Moment hierarchy for a compass–Heisenberg-type model on the diamond-decorated triangular lattice, K = (−1, −1, −1), J = −0.3

Spins 1/2 with Pauli matrices σ = (X, Y, Z) sit on the infinite triangular lattice with every bond replaced by a bonded pair of sites, each joined to both its ends. Its 2D cell has seven sites (A, B1 to B6), and B1(0,1) is B1 shifted by (0,1) cells. Each cell's 15 bonds form three symmetry classes:
class 1, K₁ = −1: x-bonds A–B1, A–B2, A–B3, A–B4, A–B5, A–B6 (making six-arm stars)
class 2, K₂ = −1: y-bonds A–B1(0,1), A–B2(1,−1), A–B3(−1,0), A–B4(−1,0), A–B5(1,−1), A–B6(0,1) (making six-arm stars)
class 3, K₃ = −1: x-bonds B1–B6, B2–B5, B3–B4 (making dimers)
H = Σ K σᵞᵢσᵞⱼ + J Σ σᵢ·σⱼ counts each bond once, with J = −0.3. Here γ is the bond's own axis. Bound the ground-state energy per site, e.

Bounds and proved ranges are rounded outwards (lower ends down, upper ends up). Gaps and percentages come from the printed numbers.

Let k₁, k₂, k₃ be the means of ⟨σᵞσᵞ⟩ over each class and c₁, c₂, c₃ those of ⟨σ·σ⟩ over each class. Then e = −(6/7)k₁ − (6/7)k₂ − (3/7)k₃ − (9/35)c₁ − (9/35)c₂ − (9/70)c₃. One bond is diagonal in Bell states, with levels 1.9, 0.7, −1.3, −1.3. Term by term, e ≥ −(15/7) × 1.3 > −2.7858.

Any state bounds e from above. These repeat a unit along the given cell vectors, perhaps with commuting or disjoint gates on top, so that interval arithmetic can evaluate them on the infinite lattice.
optimized unit | repeated by | e ≤
seven unentangled spins | (1,0) (0,1) | −1.9285
seven spins with 15 commuting gates exp(−iθSᶻSᶻ), one a bond, in local axes | (1,0) (0,1) | −1.9666
one 12-site and one 9-site cluster | (1,0) (1,−3) | −1.9556
one 14-site cluster joined by two 4-site gates | (1,0) (1,−2) | −1.9669

The matrix ⟨P†Q⟩ over any list of operators is positive semidefinite in every state. A ground state averaged over symmetries keeps its energy, so entries can be equated under translations and 12 point operations, and many vanish or coincide by spin symmetries and time reversal. Optimizing over the remaining entries, or moments, is a semidefinite program, whose dual certificate is verified in interval arithmetic. Lists are centred on A and B1, with 1 included, and reach is the sum of an operator's sites' distances from the centre, in bonds. For example, with A, B1, B1(0,1), B2 as sites 0 to 3, the matrix's real part includes
P \ Q | X₀ | X₁ | X₂ | iZ₀Y₂ | iZ₀Y₃
X₀ | 1 | k₁ | ⟨X₀X₂⟩ | k₂ | ⟨Y₀Y₃⟩
X₁ | k₁ | 1 | ⟨X₁X₂⟩ | 0 | 0
X₂ | ⟨X₀X₂⟩ | ⟨X₁X₂⟩ | 1 | −⟨Z₀Z₂⟩ | 0
iZ₀Y₂ | k₂ | 0 | −⟨Z₀Z₂⟩ | 1 | ⟨Y₂Y₃⟩
iZ₀Y₃ | ⟨Y₀Y₃⟩ | 0 | 0 | ⟨Y₂Y₃⟩ | 1

rung | operators added (how many at each centre) | moments | e ≥ | relative gap to −1.9669 | seconds
1 | X, Y, Z to reach 1 (39+12); H's own bond strings to reach 1 (36+9) | 36 | −2.0035 | 1.9% | <0.1
2 | X, Y, Z to reach 4 (237+276); H's own bond strings to reach 4 (90+105) | 1146 | −2.0035 | 1.9% | 1
3 | other Pauli strings on bonds to reach 2 (108+30) | 1248 | −1.9772 | 0.52% | 2
4 | X, Y, Z to reach 6 (543+606); other Pauli strings on bonds to reach 6 (684+330) | 4128 | −1.9769 | 0.51% | 53

Starting from rung 3's −1.9772, each group of operators is either dropped or extended by one shell, and the extensions' gains were used to choose rung 4:
operators | e ≥ if dropped | next reach (how many) | moments | e ≥ if extended
X, Y, Z | −2.0034 | 5 (489+318) | 1437 | −1.9770
H's own bond strings | −1.9773 | 5 (270+165) | 2088 | −1.9772
other Pauli strings on bonds | −2.0035 | 3 (180+150) | 1836 | −1.9770

Rung 4 raises the −2.7858 found by hand to −1.9769, with a separate certificate that isn't printed. So −1.9769 ≤ e ≤ −1.9669, which is 0.0384 to 0.0484 below the unentangled state's −1.9285. Minimizing and maximizing a mean under rung 3 and e ≤ −1.9669 bounds it too.
symmetry-averaged mean | rung 4, uncertified | best trial state | proved range
k₁ | 0.949 | 0.968 | 0.878 to 0.986
k₂ | 0.134 | 0.096 | 0.066 to 0.225
k₃ | 0.975 | 0.988 | not run
c₁ | 0.971 | 0.969 | not run
c₂ | 0.984 | 0.990 | not run
c₃ | 1.000 | 0.999 | ≥ 0.979

At other values of J, rung 3 and a state with commuting gates, its repeating unit and angles chosen afresh for each row, give these bounds, beside some of the rung's uncertified means:
J | e ≥ | e ≤ | relative gap | c₁ | c₂ | c₃
−0.9 | −3.2495 | −3.2379 | 0.36% | 0.99 | 0.99 | 1.00
−0.7 | −2.8241 | −2.8127 | 0.41% | 0.99 | 0.99 | 1.00
−0.5 | −2.3997 | −2.3887 | 0.46% | 0.98 | 0.99 | 1.00
−0.1 | −1.5602 | −1.5477 | 0.81% | 0.94 | 0.95 | 1.00
0.1 | −1.2605 | −1.2301 | 2.5% | 0.90 | −0.27 | 1.00
0.5 | −0.9711 | −0.8547 | 14% | 0.77 | −0.84 | 1.00